A Delsarte–Yudin test of the harmonic frame {0, 1, 2, 4, 7} modulo 11 as a ground state of (1 − r²)³ on ℂP⁴

N = 11 pure states of a system with 5 levels act as classical particles. Unit vectors x and y have the distance r = √(1 − |⟨x,y⟩|²). The energy E sums (1 − r²)³ over all 55 pairs, and E₀ is its minimum. The candidate is the states with amplitudes ω^(ja)/√5, where ω = exp(2πi/11), a runs over 0, 1, 2, 4, 7, and j = 0, …, 10.

Among the a, the differences 1, 2, …, 5 modulo 11 occur 2, 2, 2, 2, 2 times. So |Σ ω^(ja)|² = 3, 3, 3, 3, 3 for j = 1, …, 5, and dividing by 25 gives the squared overlaps.

With t = |⟨x,y⟩|², a pair has f(t) = t³. The zonal polynomials of ℂP⁴ are P₁ = (5t − 1)/4, P₂ = (21t² − 12t + 1)/10, P₃ = (84t³ − 84t² + 21t − 1)/20, … Decimals are calculated from unrounded values, and then rounded.
t | partners n | f | P₁ | P₂ | P₃
3/25 | 10 | 27/15625 | −1/10 | −43/3125 | 3559/156250
So E/N = ½ Σ n f = 27/3125. The candidate's structure factors S_k = 1 + Σ n P_k are S₁ = 0, S₂ = 539/625, S₃ = 19184/15625, so it's a 1-design. Any configuration's S_k are sums of squares, and for h = Σ c_k P_k,
2E/N = 11c₀ − h(1) + Σ n (f − h) + Σ_(k≥1) c_k S_k.
A bound needs h ≤ f and c₁, c₂, … ≥ 0.

Equality needs h to touch f at the candidate's value of t, tangentially. That takes degree 1, which the design's strength covers. At t = 3/25, f = 27/15625 and f′ = 27/625, so the tangent is h = 81/15625 + (108/3125) P₁. The slack f − h = (1/25)(t − 3/25)²(6 + 25t) is nonnegative on [0, 1).

Hence E₀/N ≥ (11c₀ − h(1))/2 = (11 × 81/15625 − 621/15625)/2. Both slack sums vanish exactly on the candidate, so it is a ground state, and E₀/N = 0.00864000 exactly. Newton's products have no negative coefficient on P₁, P₂, …, so the proof works for every f with nonnegative derivatives: the candidate is universally optimal in Cohn and Kumar's sense.